Adsorbed layer on the Lieb lattice, with V₁, V₃ and ε_B

The infinite Lieb lattice consists of the integer points (x, y) with no odd coordinate (type A) or one (type B), with metric R² = x² + y². Each site has an occupation n = 0 or 1, and H = Σ V nᵢnⱼ, counting each pair once, with couplings labelled by symmetry class. A particle also costs ε_B on type B. The particles model adatoms on the top (A) and bridge (B) sites of an fcc(100) face, ignoring any lower symmetry of the substrate.

class | R² | example | pairs per site
1 | 1 | (0,0) to (1,0), A–B | 4/3
3 | 4 | (0,0) to (2,0), A–A | 2/3

Bound the least energy per site E₀ at each coverage θ from 0 to 1, for (V₁, V₃, ε_B) = (6, 1, 6) and (6, 1, 1).

With spatial averages θ = ⟨n⟩ and P = ⟨nᵢnⱼ⟩, the energy per site is E = (4/3)V₁P₁ + (2/3)V₃P₃ + (2/3)ε_B θ_B. An inequality that holds in every state of a small cluster can be averaged over all the cluster's symmetry images. That makes it a linear constraint on these moments in any configuration, periodic or not. Below, a, b, c, … are the values on a cluster's sites, in order, and brackets give the classes of their pairs. Coexisting domains of two structures attain the chord between their points (θ, E). Kanamori's method proves a chord to be E₀ by writing E minus the chord as a sum of nonnegative terms. Overall θ = (θ_A + 2θ_B)/3.

For (6, 1, 6), E = 4θ_B + 8P₁ + (2/3)P₃. A search of periodic cells suggests these structures, with moments (θ_A, θ_B, P₁, P₃):
I: the empty lattice; (0, 0, 0, 0); θ = 0, E = 0
II: particles only where x + y ≡ 0 mod 4 (6-site √2×√2 cell); (1/2, 0, 0, 0); θ = 1/6, E = 0
III: particles on type A and vacancies on type B; (1, 0, 0, 1); θ = 1/3, E = 2/3
IV: vacancies on type A and particles on type B; (0, 1, 0, 0); θ = 2/3, E = 4
V: vacancies only where x + y ≡ 0 mod 4 (6-site √2×√2 cell); (1/2, 1, 1/2, 0); θ = 5/6, E = 8
VI: the full lattice; (1, 1, 1, 1); θ = 1, E = 38/3

Chord I–II is exact, as E = 4θ_B + 8P₁ + (2/3)P₃ ≥ 0.
On the pair a (0,0), b (2,0) [types AA; in class 3], L₁ = ⟨(1−a)(1−b)⟩ = 1 − 2θ_A + P₃ ≥ 0.
Chord II–III is exact, as E − (4θ − 2/3) = (2/3)L₁ + (4/3)θ_B + 8P₁ ≥ 0.
On (0,0), (1,0) [types AB; in class 1], L₂ = ⟨(1−a)(1−b)⟩ = 1 − θ_A − θ_B + P₁ ≥ 0.
On the straight row a (0,0), b (1,0), c (2,0) [types ABA; ab, bc in class 1; ac in 3], the integer N = a+b+c has ⟨N⟩ = 2θ_A + θ_B and ⟨N²⟩ = 2θ_A + θ_B + 4P₁ + 2P₃, so (N−1)(N−2) ≥ 0 gives L₃ = 1 − 2θ_A − θ_B + 2P₁ + P₃ ≥ 0.
Chord III–IV is exact, as E − (10θ − 8/3) = 2L₂ + (2/3)L₃ + (14/3)P₁ ≥ 0.
Chord IV–V is exact, as E − (24θ − 12) = 8L₂ + 4(1 − θ_B) + (2/3)P₃ ≥ 0.
Chord V–VI is exact, as E − (28θ − 46/3) = (2/3)L₁ + 8L₂ + (20/3)(1 − θ_B) ≥ 0.

So at chemical potential μ the ground state has θ = 1/6 for 0 < μ < 4, θ = 1/3 for 4 < μ < 10, θ = 2/3 for 10 < μ < 24 and θ = 5/6 for 24 < μ < 28. A linear program at fixed θ also bounds E₀, starting from the range that the one-site moments leave each term alone (Fréchet's inequalities). At the θ of II, III, IV and V these already give E₀ ≥ 0, 2/3, 4 and 8, which they attain. The L add nothing there.

For (6, 1, 1), E = (2/3)θ_B + 8P₁ + (2/3)P₃. The candidates are:
I: θ = 0, E = 0
II: θ = 1/6, E = 0
IV: θ = 2/3, E = 2/3
V: θ = 5/6, E = 14/3
VI: θ = 1, E = 28/3

Chord I–II is exact, as E = (2/3)θ_B + 8P₁ + (2/3)P₃ ≥ 0.
Chord II–IV is exact, as E − ((4/3)θ − 2/9) = (2/9)L₃ + (68/9)P₁ + (4/9)P₃ ≥ 0.
Chord IV–V is exact, as E − (24θ − 46/3) = 8L₂ + (22/3)(1 − θ_B) + (2/3)P₃ ≥ 0.
Chord V–VI is exact, as E − (28θ − 56/3) = (2/3)L₁ + 8L₂ + 10(1 − θ_B) ≥ 0.
So θ = 1/6 for 0 < μ < 4/3, θ = 2/3 for 4/3 < μ < 24 and θ = 5/6 for 24 < μ < 28.

The searches whose results were kept took 0.3 s.